What an optimal T2′ certificate looks like

Example 1: the cyanomethyl anion with its C2–C3 bond stretched to 1.80 Å, in 6-31G

The cyanomethyl anion (C₂H₂N⁻, SMILES N#C[CH2-], with its heavy atoms numbered from the left), with its C2–C3 bond stretched from 1.35 to 1.80 Å. Its nuclei are fixed at these points, in Å:
N −1.521 −0.009 0
C2 −0.343 −0.041 0
C3 1.452 0.093 0
H4 1.996 −0.125 −0.919
H5 1.996 −0.125 0.919
We keep 16 electrons in 28 localized RHF/6-31G orbitals, and freeze 6 core electrons. Filled in Hartree–Fock: 1 = sp(N), 2 = σ(N–C2), 3 = π(N–C2), 4 = πz(N–C2), 5 = σ(C2–C3), 6 = sp(C3), 7 = σ(C3–H4), 8 = σ(C3–H5). Empty: 9 = σ*(N–C2), 10 = π*(N–C2), 11 = πz*(N–C2), 12 = σ*(C2–C3), 13 = σ*(C3–H4), 14 = σ*(C3–H5). Outer (empty, and beyond the valence shells): 15–18 = s, px, py, pz on N; 19–22 = s, px, py, pz on C2; 23–26 = s, px, py, pz on C3; 27 = s on H4; 28 = s on H5.

H is the Hamiltonian in these orbitals, defined by its integrals rounded to doubles, and E₀ is its lowest singlet energy, in this finite basis and not the continuum. Energies are in millihartree, measured from the Hartree–Fock energy, rounded to −131.15758 hartree. Hartree–Fock means the solution that our iterations reach, which need not be the lowest. Bounds are proved, rounding errors included, and other numbers are only computed. The bounds are rounded outwards, and the windows between them come from the printed numbers. A solve can stop short of its optimum, usually by under 0.1 millihartree, so two solves of the same program can differ slightly.

A lower bound L comes from a semidefinite program that writes H − L as a sum of squares, plus terms that vanish at this electron number and spin. The P, Q and G conditions supply the squares O†O in which O is a sum of terms a_p a_q (P), of terms a†_p a†_q (Q), or of terms a†_p a_q and a constant (G). The T2′ condition supplies (C + u)†(C + u) + (C + v)(C + v)†, whose three-body parts cancel. Here C is a sum of cubic terms a†_p a_q a_r, and u and v are sums of single annihilators. We use the doublet part of T2′, in which C has spin ½ and is a sum of terms E_pq a_r, where E_pq = a†_p↑ a_q↑ + a†_p↓ a_q↓. The dual program minimizes the energy over one- and two-electron density matrices that give the vanishing terms a zero mean and no allowed square a negative one. No real state need have these relaxed density matrices. A square's mean is a quadratic form in its coefficients, so each condition says that this form's matrix has no negative eigenvalue. To write it, we normal-order the terms with respect to Hartree–Fock, and count distinct products of spin-orbital operators as orthonormal.

An upper bound comes from a trial state, for which we try two or more choices of orbitals and starting point, suggested by a rough solve with T2′, and keep the most promising. Apart from the bound, we compute the state's second-order perturbation correction, from a random sample of its terms if there are too many to sum. After the rough solve, each solve starts near the trial state's density matrices or from an earlier solution, so a relaxed value that hardly affects the lower bound can stay too close to the trial state's.

A selected-CI trial state of about 2 million determinants in localized orbitals gives E₀ ≤ −324.3, and second-order perturbation theory would lower its energy by 2.5. P, Q and G give E₀ ≥ −425.6, so the window between the bounds is 101.3 wide. Adding T2′ gives E₀ ≥ −331.1, a window of 6.8.

Where the energy is. The pair energy of two occupied orbitals is the mean of the terms of H that move an electron from each into the empty orbitals.
pair (a selection) | in the trial state | relaxed, with P, Q and G | relaxed, with T2′ too
1,1: sp(N), sp(N) | −12.2 | −18.6 | −12.6
2,3: σ(N–C2), π(N–C2) | −17.9 | −22.5 | −18.2
2,4: σ(N–C2), πz(N–C2) | −18.6 | −23.6 | −18.9
3,3: π(N–C2), π(N–C2) | −20.1 | −23.3 | −20.4
3,4: π(N–C2), πz(N–C2) | −34.4 | −41.1 | −34.9
4,4: πz(N–C2), πz(N–C2) | −23.3 | −25.5 | −23.7
5,5: σ(C2–C3), σ(C2–C3) | −18.2 | −26.6 | −18.7
5,6: σ(C2–C3), sp(C3) | −13.6 | −18.8 | −14.1
8,8: σ(C3–H5), σ(C3–H5) | −18.3 | −24.5 | −18.6

Where the slack is. The certificate isn't unique, since a conserved quantity such as N̂ times an annihilator can be moved between C and u and v. We move all of those out of C, which makes its coefficients traceless. A block's weight is the sum of its squared coefficients, its rank counts its orthogonal squares that weigh over 1 millihartree, and its slack is the mean of its squares in the trial state. The slacks add up to the window, apart from rounding. A spin multiplet of squares counts once in the rank, and in full in the weight. With T2′, the ranks can depend on how many squares our solver starts with, and need not be what the optimum requires. With P, Q and G alone:
block | rank | weight | slack
singlet P | 202 | 14000 | 10.59
triplet P | 147 | 24000 | 8.47
singlet Q | 24 | 1800 | 7.46
triplet Q | 4 | 600 | 3.12
singlet G | 165 | 29000 | 53.56
triplet G | 94 | 12000 | 17.92
With T2′:
block | rank | weight | slack
singlet P | 73 | 5100 | 0.11
triplet P | 49 | 3000 | 0.01
singlet Q | 3 | 260 | 0.11
triplet Q | 0 | under 1 | 0.00
singlet G | 15 | 2700 | 0.89
triplet G | 6 | 120 | 0.00
T2′ | 31 | 37000 | 5.51

Dressed annihilators. The Hartree–Fock state is annihilated by a_s if s is empty and by a†_s if s is filled. So call a_s the leading term of s, in u if s is empty and in v if it is filled. Let Z be the Gram matrix of the T2′ squares' coefficients, shared equally between the two spins, and let W be its block on the leading terms. Column s of Z W⁻¹ defines a square τ_s with the coefficient 1 on the leading term of s and 0 on the other leading terms. With no repulsion, W could be f − μ on the empty orbitals and μ − f on the filled ones, for the Fock matrix f and a Fermi level μ. The table compares them, for the valence orbitals and one outer orbital of each type. It then gives, in thousandths, the trial state's mean of the leading term's square alone (n_s or 1 − n_s, for one spin), its mean of τ_s, and the mean of τ_s at the relaxed density matrices of P, Q and G, where a negative value is a violation. We start the solver with each W_ss near |f_ss − μ|. We stop it once the bound has settled, so a W_ss that hardly affects the bound can still be well off its optimal value.
orbital (a selection) | f_ss | W_ss | leading term alone | τ_s | τ_s, relaxed
1 sp(N) | −392 | 319 | 13.1 | 0.58 | −9.9
2 σ(N–C2) | −928 | 806 | 10.7 | 0.26 | −7.0
3 π(N–C2) | −242 | 238 | 34.7 | 0.84 | −10.8
4 πz(N–C2) | −239 | 244 | 39.4 | 0.72 | −13.7
5 σ(C2–C3) | −411 | 380 | 29.2 | 0.84 | −23.8
6 sp(C3) | −70 | 65 | 25.7 | 3.16 | 8.1
7 σ(C3–H4) | −451 | 436 | 14.9 | 0.38 | −9.9
8 σ(C3–H5) | −451 | 436 | 14.9 | 0.38 | −9.9
9 σ*(N–C2) | 1306 | 833 | 10.2 | 0.24 | −5.5
10 π*(N–C2) | 528 | 136 | 42.5 | 1.48 | −26.3
11 πz*(N–C2) | 521 | 112 | 37.1 | 1.21 | −7.0
12 σ*(C2–C3) | 617 | 186 | 28.6 | 1.23 | −12.2
13 σ*(C3–H4) | 866 | 443 | 11.8 | 0.34 | −3.8
14 σ*(C3–H5) | 866 | 443 | 11.8 | 0.34 | −3.8
15 outer s(N) | 1861 | 1368 | 3.7 | 0.07 | −0.4
16 outer px(N) | 1159 | 739 | 4.3 | 0.10 | −0.8
19 outer s(C2) | 1096 | 675 | 2.3 | 0.13 | −0.6
20 outer px(C2) | 1295 | 869 | 1.6 | 0.08 | −0.5
27 outer s(H4) | 1065 | 654 | 1.7 | 0.08 | 0.3

Off the diagonal:
orbitals (a selection) | f_st | W_st
1,2 (occupied) | −184 | 161
7,8 (occupied) | −130 | 113
2,5 (occupied) | −97 | 87
5,7 (occupied) | −80 | 64
14,28 (empty) | 411 | 341
15,20 (empty) | 296 | 284
9,19 (empty) | 234 | 200
9,16 (empty) | −225 | −183

Double excitations. If the state has the amplitude t on the excitation i↑ j↓ → a↑ b↓, then to first order τ_a needs the term −t E_bj a_i and τ_i the term t E_jb a_a, in order to vanish on it. First-order perturbation theory with the diagonal of f gives t = −(ai|bj)/Δ, where Δ = f_aa + f_bb − f_ii − f_jj. The trial state's counterpart is ⟨a†_a↑ a†_b↓ a_j↓ a_i↑⟩.
i,j → a,b (a selection) | (ai|bj) | Δ | first-order t | trial state | coefficient in τ_a | in τ_i
1,1 → 10,10: sp(N), sp(N) → π*(N–C2), π*(N–C2) | 46 | 1840 | −0.025 | −0.027 | 0.029 | −0.043
1,1 → 11,11: sp(N), sp(N) → πz*(N–C2), πz*(N–C2) | 54 | 1826 | −0.030 | −0.034 | 0.039 | −0.052
1,1 → 15,15: sp(N), sp(N) → outer s(N), outer s(N) | 91 | 4506 | −0.020 | −0.026 | 0.026 | −0.016
1,1 → 16,16: sp(N), sp(N) → outer px(N), outer px(N) | 69 | 3102 | −0.022 | −0.031 | 0.031 | −0.022
2,2 → 9,9: σ(N–C2), σ(N–C2) → σ*(N–C2), σ*(N–C2) | 155 | 4468 | −0.035 | −0.040 | 0.036 | −0.038
2,3 → 9,10: σ(N–C2), π(N–C2) → σ*(N–C2), π*(N–C2) | 114 | 3004 | −0.038 | −0.037 | 0.034 | −0.038
2,4 → 9,11: σ(N–C2), πz(N–C2) → σ*(N–C2), πz*(N–C2) | 118 | 2994 | −0.039 | −0.039 | 0.035 | −0.039
3,3 → 10,10: π(N–C2), π(N–C2) → π*(N–C2), π*(N–C2) | 144 | 1540 | −0.094 | −0.108 | 0.094 | −0.124
3,4 → 10,11: π(N–C2), πz(N–C2) → π*(N–C2), πz*(N–C2) | 121 | 1530 | −0.079 | −0.075 | 0.075 | −0.091
4,3 → 10,11: πz(N–C2), π(N–C2) → π*(N–C2), πz*(N–C2) | 15 | 1530 | −0.010 | −0.030 | 0.019 | −0.026
4,4 → 11,11: πz(N–C2), πz(N–C2) → πz*(N–C2), πz*(N–C2) | 156 | 1520 | −0.103 | −0.126 | 0.126 | −0.126
5,4 → 11,12: σ(C2–C3), πz(N–C2) → πz*(N–C2), σ*(C2–C3) | −18 | 1788 | 0.010 | 0.027 | −0.023 | 0.023
5,5 → 12,12: σ(C2–C3), σ(C2–C3) → σ*(C2–C3), σ*(C2–C3) | 135 | 2056 | −0.066 | −0.091 | 0.095 | −0.084
6,5 → 10,12: sp(C3), σ(C2–C3) → π*(N–C2), σ*(C2–C3) | −46 | 1626 | 0.028 | 0.047 | −0.046 | 0.055
6,6 → 10,10: sp(C3), sp(C3) → π*(N–C2), π*(N–C2) | 32 | 1196 | −0.027 | −0.037 | 0.039 | −0.049
6,6 → 12,12: sp(C3), sp(C3) → σ*(C2–C3), σ*(C2–C3) | 29 | 1374 | −0.021 | −0.041 | 0.042 | −0.063
6,6 → 25,25: sp(C3), sp(C3) → outer py(C3), outer py(C3) | 97 | 2282 | −0.043 | −0.048 | 0.051 | 0.009
7,7 → 13,13: σ(C3–H4), σ(C3–H4) → σ*(C3–H4), σ*(C3–H4) | 155 | 2634 | −0.059 | −0.081 | 0.070 | −0.067
7,7 → 27,27: σ(C3–H4), σ(C3–H4) → outer s(H4), outer s(H4) | 79 | 3032 | −0.026 | −0.030 | 0.025 | −0.024

Other terms. These are the largest coefficients of E_pq a_r in some of the τ_s. Before each we give the integral (sr|pq), to which its product with a†_s contributes.

τ_4, led by πz(N–C2):
p,q,r | (sr|pq) | coefficient
1,1,11: sp(N), sp(N), πz*(N–C2) | 171 | −0.17
18,18,11: outer pz(N), outer pz(N), πz*(N–C2) | 122 | −0.16
4,11,11: πz(N–C2), πz*(N–C2), πz*(N–C2) | 156 | −0.13
18,11,18: outer pz(N), πz*(N–C2), outer pz(N) | 58 | −0.12
15,15,11: outer s(N), outer s(N), πz*(N–C2) | 114 | −0.12
22,11,22: outer pz(C2), πz*(N–C2), outer pz(C2) | −47 | 0.12
16,16,11: outer px(N), outer px(N), πz*(N–C2) | 100 | −0.11
17,17,11: outer py(N), outer py(N), πz*(N–C2) | 104 | −0.11

τ_6, led by sp(C3):
p,q,r | (sr|pq) | coefficient
25,25,6: outer py(C3), outer py(C3), sp(C3) | 474 | −0.43
23,23,6: outer s(C3), outer s(C3), sp(C3) | 411 | −0.42
24,24,6: outer px(C3), outer px(C3), sp(C3) | 388 | −0.32
13,13,6: σ*(C3–H4), σ*(C3–H4), sp(C3) | 437 | −0.31
14,14,6: σ*(C3–H5), σ*(C3–H5), sp(C3) | 437 | −0.31
26,26,6: outer pz(C3), outer pz(C3), sp(C3) | 391 | −0.30
2,2,6: σ(N–C2), σ(N–C2), sp(C3) | 222 | 0.30
4,4,6: πz(N–C2), πz(N–C2), sp(C3) | 215 | 0.27

τ_7, led by σ(C3–H4):
p,q,r | (sr|pq) | coefficient
27,27,7: outer s(H4), outer s(H4), σ(C3–H4) | 497 | −0.21
27,13,27: outer s(H4), σ*(C3–H4), outer s(H4) | −75 | 0.19
27,27,13: outer s(H4), outer s(H4), σ*(C3–H4) | −111 | 0.18
13,13,7: σ*(C3–H4), σ*(C3–H4), σ(C3–H4) | 632 | −0.16
27,13,13: outer s(H4), σ*(C3–H4), σ*(C3–H4) | −34 | 0.15
7,7,7: σ(C3–H4), σ(C3–H4), σ(C3–H4) | 672 | −0.12
13,13,13: σ*(C3–H4), σ*(C3–H4), σ*(C3–H4) | −5 | 0.08
27,7,27: outer s(H4), σ(C3–H4), outer s(H4) | 79 | −0.07

How the squares rebuild H. The term a†_s↑ a†_p↓ a_q↓ a_r↑ has the coefficient (sr|pq) in H. The T2′ squares supply it through products of a cubic term with a single operator from u or v, which can carry any of the four indices, and through products of two cubic terms. Up to rounding, the parts in each row add up to the integral.
integral (a selection) | value | single s | single r | single p | single q | two cubic terms | P | Q and G
(2,3|2,3) | 75 | 21 | 8 | 21 | 8 | 6 | 0 | 12
(2,4|2,4) | 74 | 22 | 7 | 22 | 7 | 6 | 0 | 10
(2,4|9,11) | 53 | 13 | 12 | 11 | 10 | 7 | 0 | 0
(3,10|17,10) | −69 | −15 | −2 | −20 | 9 | −18 | 1 | −25
(4,11|4,11) | 156 | 33 | 15 | 33 | 15 | 24 | 2 | 34
(4,11|18,11) | −75 | −11 | −1 | −23 | 9 | −21 | 1 | −28
(8,14|8,14) | 155 | 29 | 34 | 29 | 34 | −3 | 14 | 17
(13,27|13,27) | 82 | −4 | −15 | −4 | −15 | −10 | 128 | 0
(19,22|19,22) | 79 | 1 | 0 | 1 | 0 | 14 | 63 | 0

Example 2: [Cl···H···N=CH₂]⁻ with H1 1.32 Å from Cl and 1.72 Å from N (singlet), in 6-31G

The definitions and methods carry over from above, with every symbol now referring to this example.

The reacting complex [Cl···H···N=CH₂]⁻, with H1 1.32 Å from Cl and 1.72 Å from N, in a straight line. Its nuclei are fixed at these points, in Å:
H1 0.25 −0.304 0
Cl −0.003 −1.599 0
N 0.579 1.385 0
C −0.422 2.13 0
H5 −1.471 1.815 0
H6 −0.252 3.2 0
We keep 20 electrons in 30 localized RHF/6-31G orbitals, and freeze 14 core electrons. Filled in Hartree–Fock: 1 = σ(H1–Cl), 2 = s(Cl), 3 = pz(Cl), 4 = p(Cl), 5 = sp(N), 6 = p(N), 7 = σ(N–C), 8 = πz(N–C), 9 = σ(C–H5), 10 = σ(C–H6). Empty: 11 = σ*(H1–Cl), 12 = σ*(N–C), 13 = πz*(N–C), 14 = σ*(C–H5), 15 = σ*(C–H6). Outer (empty, and beyond the valence shells): 16 = s on H1; 17–20 = s, px, py, pz on Cl; 21–24 = s, px, py, pz on N; 25–28 = s, px, py, pz on C; 29 = s on H5; 30 = s on H6.

Energies are in millihartree, measured from the Hartree–Fock energy, rounded to −553.42813 hartree.

A selected-CI trial state of about 1 million determinants in localized orbitals gives E₀ ≤ −281.1, and second-order perturbation theory would lower its energy by 2.9. P, Q and G give E₀ ≥ −368.0, so the window between the bounds is 86.9 wide. Adding T2′ gives E₀ ≥ −286.8, a window of 5.7.

Where the energy is.
pair (a selection) | in the trial state | relaxed, with P, Q and G | relaxed, with T2′ too
5,5: sp(N), sp(N) | −12.6 | −19.5 | −13.1
5,6: sp(N), p(N) | −15.2 | −19.9 | −15.8
5,8: sp(N), πz(N–C) | −12.0 | −16.1 | −12.5
6,7: p(N), σ(N–C) | −11.6 | −15.6 | −12.0
6,8: p(N), πz(N–C) | −16.7 | −21.2 | −17.3
7,7: σ(N–C), σ(N–C) | −10.7 | −16.4 | −11.0
7,8: σ(N–C), πz(N–C) | −20.9 | −25.6 | −21.3
8,8: πz(N–C), πz(N–C) | −26.5 | −29.5 | −26.7
9,9: σ(C–H5), σ(C–H5) | −18.2 | −24.8 | −18.5
10,10: σ(C–H6), σ(C–H6) | −18.2 | −24.6 | −18.5

Where the slack is. With P, Q and G alone:
block | rank | weight | slack
singlet P | 194 | 12000 | 8.40
triplet P | 140 | 21000 | 8.23
singlet Q | 28 | 2600 | 6.81
triplet Q | 3 | 760 | 1.80
singlet G | 194 | 33000 | 45.74
triplet G | 115 | 14000 | 15.83
With T2′:
block | rank | weight | slack
singlet P | 67 | 4600 | 0.09
triplet P | 44 | 2400 | 0.01
singlet Q | 4 | 300 | 0.06
triplet Q | 0 | under 1 | 0.00
singlet G | 19 | 2200 | 0.79
triplet G | 13 | 340 | 0.01
T2′ | 31 | 39000 | 4.67

Dressed annihilators.
orbital (a selection) | f_ss | W_ss | leading term alone | τ_s | τ_s, relaxed
1 σ(H1–Cl) | −590 | 559 | 9.6 | 0.25 | −4.1
2 s(Cl) | −682 | 667 | 5.1 | 0.14 | −2.8
3 pz(Cl) | −264 | 265 | 6.1 | 0.10 | −0.5
4 p(Cl) | −264 | 265 | 6.1 | 0.12 | −0.5
5 sp(N) | −407 | 338 | 14.8 | 0.59 | −10.8
6 p(N) | −152 | 121 | 20.6 | 1.32 | 4.3
7 σ(N–C) | −794 | 695 | 11.6 | 0.29 | −7.4
8 πz(N–C) | −194 | 217 | 44.6 | 0.69 | −15.0
9 σ(C–H5) | −475 | 454 | 14.2 | 0.35 | −7.9
10 σ(C–H6) | −469 | 454 | 14.2 | 0.36 | −7.6
11 σ*(H1–Cl) | 628 | 262 | 18.8 | 0.53 | −13.1
12 σ*(N–C) | 1149 | 679 | 11.4 | 0.22 | −6.6
13 πz*(N–C) | 499 | 84 | 41.4 | 0.75 | −6.0
14 σ*(C–H5) | 864 | 444 | 14.2 | 0.33 | −7.4
15 σ*(C–H6) | 873 | 451 | 12.8 | 0.28 | −6.3
16 outer s(H1) | 1363 | 939 | 1.4 | 0.08 | −0.6
17 outer s(Cl) | 820 | 473 | 3.6 | 0.08 | −1.3
18 outer px(Cl) | 827 | 485 | 5.6 | 0.10 | −0.9
21 outer s(N) | 1733 | 1265 | 3.5 | 0.08 | −0.7
22 outer px(N) | 1239 | 807 | 5.2 | 0.12 | −1.1
25 outer s(C) | 1184 | 780 | 1.6 | 0.08 | −0.9
26 outer px(C) | 1001 | 609 | 2.1 | 0.10 | −0.5

Off the diagonal:
orbitals (a selection) | f_st | W_st
1,2 (occupied) | −253 | 231
5,7 (occupied) | −217 | 193
9,10 (occupied) | −114 | 102
7,10 (occupied) | −112 | 100
15,30 (empty) | 417 | 355
14,29 (empty) | 403 | 345
11,16 (empty) | −258 | −211
13,24 (empty) | −205 | −136

Double excitations.
i,j → a,b (a selection) | (ai|bj) | Δ | first-order t | trial state | coefficient in τ_a | in τ_i
1,1 → 11,11: σ(H1–Cl), σ(H1–Cl) → σ*(H1–Cl), σ*(H1–Cl) | 119 | 2436 | −0.049 | −0.064 | 0.034 | −0.071
2,3 → 17,20: s(Cl), pz(Cl) → outer s(Cl), outer pz(Cl) | 49 | 2589 | −0.019 | −0.022 | 0.021 | −0.020
2,4 → 17,18: s(Cl), p(Cl) → outer s(Cl), outer px(Cl) | 48 | 2593 | −0.019 | −0.022 | 0.021 | −0.019
3,3 → 20,20: pz(Cl), pz(Cl) → outer pz(Cl), outer pz(Cl) | 76 | 2174 | −0.035 | −0.042 | 0.042 | −0.038
4,3 → 18,20: p(Cl), pz(Cl) → outer px(Cl), outer pz(Cl) | 56 | 2178 | −0.026 | −0.029 | 0.030 | −0.027
4,4 → 18,18: p(Cl), p(Cl) → outer px(Cl), outer px(Cl) | 73 | 2182 | −0.033 | −0.041 | 0.041 | −0.037
5,5 → 11,11: sp(N), sp(N) → σ*(H1–Cl), σ*(H1–Cl) | 40 | 2070 | −0.019 | −0.026 | 0.029 | −0.022
5,5 → 13,13: sp(N), sp(N) → πz*(N–C), πz*(N–C) | 65 | 1812 | −0.036 | −0.042 | 0.046 | −0.067
5,6 → 11,11: sp(N), p(N) → σ*(H1–Cl), σ*(H1–Cl) | −34 | 1815 | 0.019 | 0.026 | −0.032 | 0.017
5,8 → 11,13: sp(N), πz(N–C) → σ*(H1–Cl), πz*(N–C) | −32 | 1728 | 0.019 | 0.022 | −0.023 | 0.021
6,6 → 11,11: p(N), p(N) → σ*(H1–Cl), σ*(H1–Cl) | 49 | 1560 | −0.031 | −0.041 | 0.053 | −0.033
6,6 → 22,22: p(N), p(N) → outer px(N), outer px(N) | 57 | 2782 | −0.020 | −0.022 | 0.025 | −0.012
7,7 → 12,12: σ(N–C), σ(N–C) → σ*(N–C), σ*(N–C) | 161 | 3886 | −0.041 | −0.048 | 0.046 | −0.047
7,8 → 12,13: σ(N–C), πz(N–C) → σ*(N–C), πz*(N–C) | 119 | 2636 | −0.045 | −0.046 | 0.047 | −0.048
8,6 → 13,14: πz(N–C), p(N) → πz*(N–C), σ*(C–H5) | 43 | 1709 | −0.025 | −0.027 | 0.026 | −0.026
8,8 → 13,13: πz(N–C), πz(N–C) → πz*(N–C), πz*(N–C) | 152 | 1386 | −0.110 | −0.154 | 0.158 | −0.153
9,9 → 14,14: σ(C–H5), σ(C–H5) → σ*(C–H5), σ*(C–H5) | 154 | 2678 | −0.058 | −0.079 | 0.066 | −0.074
9,9 → 29,29: σ(C–H5), σ(C–H5) → outer s(H5), outer s(H5) | 82 | 3028 | −0.027 | −0.031 | 0.030 | −0.024
10,10 → 15,15: σ(C–H6), σ(C–H6) → σ*(C–H6), σ*(C–H6) | 154 | 2684 | −0.057 | −0.078 | 0.067 | −0.072
10,10 → 30,30: σ(C–H6), σ(C–H6) → outer s(H6), outer s(H6) | 82 | 3032 | −0.027 | −0.032 | 0.030 | −0.024

Other terms.

τ_8, led by πz(N–C):
p,q,r | (sr|pq) | coefficient
28,28,13: outer pz(C), outer pz(C), πz*(N–C) | −93 | 0.21
5,5,13: sp(N), sp(N), πz*(N–C) | 167 | −0.19
24,24,13: outer pz(N), outer pz(N), πz*(N–C) | 120 | −0.17
8,13,13: πz(N–C), πz*(N–C), πz*(N–C) | 152 | −0.15
28,13,28: outer pz(C), πz*(N–C), outer pz(C) | −51 | 0.15
10,10,13: σ(C–H6), σ(C–H6), πz*(N–C) | −101 | 0.15
9,9,13: σ(C–H5), σ(C–H5), πz*(N–C) | −104 | 0.15
15,15,13: σ*(C–H6), σ*(C–H6), πz*(N–C) | −93 | 0.14

τ_9, led by σ(C–H5):
p,q,r | (sr|pq) | coefficient
29,29,9: outer s(H5), outer s(H5), σ(C–H5) | 502 | −0.21
29,14,29: outer s(H5), σ*(C–H5), outer s(H5) | −75 | 0.14
29,29,14: outer s(H5), outer s(H5), σ*(C–H5) | −108 | 0.14
14,14,9: σ*(C–H5), σ*(C–H5), σ(C–H5) | 628 | −0.12
9,9,9: σ(C–H5), σ(C–H5), σ(C–H5) | 679 | −0.11
29,9,29: outer s(H5), σ(C–H5), outer s(H5) | 82 | −0.08
14,29,9: σ*(C–H5), outer s(H5), σ(C–H5) | 118 | −0.08
9,14,14: σ(C–H5), σ*(C–H5), σ*(C–H5) | 154 | −0.07

τ_13, led by πz*(N–C):
p,q,r | (sr|pq) | coefficient
5,5,8: sp(N), sp(N), πz(N–C) | 167 | 0.19
13,8,8: πz*(N–C), πz(N–C), πz(N–C) | 152 | 0.16
9,9,8: σ(C–H5), σ(C–H5), πz(N–C) | −104 | −0.16
10,10,8: σ(C–H6), σ(C–H6), πz(N–C) | −101 | −0.16
15,15,8: σ*(C–H6), σ*(C–H6), πz(N–C) | −93 | −0.14
25,25,8: outer s(C), outer s(C), πz(N–C) | −69 | −0.14
28,28,8: outer pz(C), outer pz(C), πz(N–C) | −93 | −0.14
5,8,5: sp(N), πz(N–C), sp(N) | 46 | 0.14

τ_15, led by σ*(C–H6):
p,q,r | (sr|pq) | coefficient
10,10,15: σ(C–H6), σ(C–H6), σ*(C–H6) | 629 | 0.12
27,15,15: outer py(C), σ*(C–H6), σ*(C–H6) | −70 | −0.08
30,30,6: outer s(H6), outer s(H6), p(N) | 36 | 0.07
10,10,6: σ(C–H6), σ(C–H6), p(N) | 43 | 0.07
30,30,15: outer s(H6), outer s(H6), σ*(C–H6) | 479 | 0.07
15,10,10: σ*(C–H6), σ(C–H6), σ(C–H6) | 154 | 0.07
30,30,10: outer s(H6), outer s(H6), σ(C–H6) | −108 | −0.06
15,15,6: σ*(C–H6), σ*(C–H6), p(N) | 41 | 0.06

How the squares rebuild H.
integral (a selection) | value | single s | single r | single p | single q | two cubic terms | P | Q and G
(2,3|2,20) | −38 | −8 | −2 | −11 | −16 | 0 | 0 | −2
(2,3|17,20) | 61 | 24 | 11 | 7 | 12 | 6 | 0 | 0
(2,4|2,4) | 94 | 22 | 11 | 22 | 11 | 0 | 0 | 27
(2,4|17,18) | 60 | 24 | 11 | 7 | 12 | 6 | 0 | 0
(5,6|5,6) | 87 | 20 | 8 | 20 | 8 | 2 | 0 | 28
(5,8|5,13) | 46 | 17 | −1 | 19 | 3 | 5 | 0 | 2
(7,12|7,12) | 161 | 30 | 35 | 30 | 35 | −1 | 1 | 31
(7,12|13,24) | −76 | −19 | −20 | 0 | −17 | −2 | 0 | −18
(8,13|24,13) | −79 | −14 | 0 | −25 | 2 | −17 | 0 | −25
(9,14|9,14) | 154 | 32 | 32 | 32 | 32 | −5 | 14 | 16
(11,16|11,16) | 100 | −1 | 38 | −1 | 38 | −4 | 30 | 0
(13,24|13,24) | 89 | 0 | 32 | 0 | 32 | 1 | 11 | 13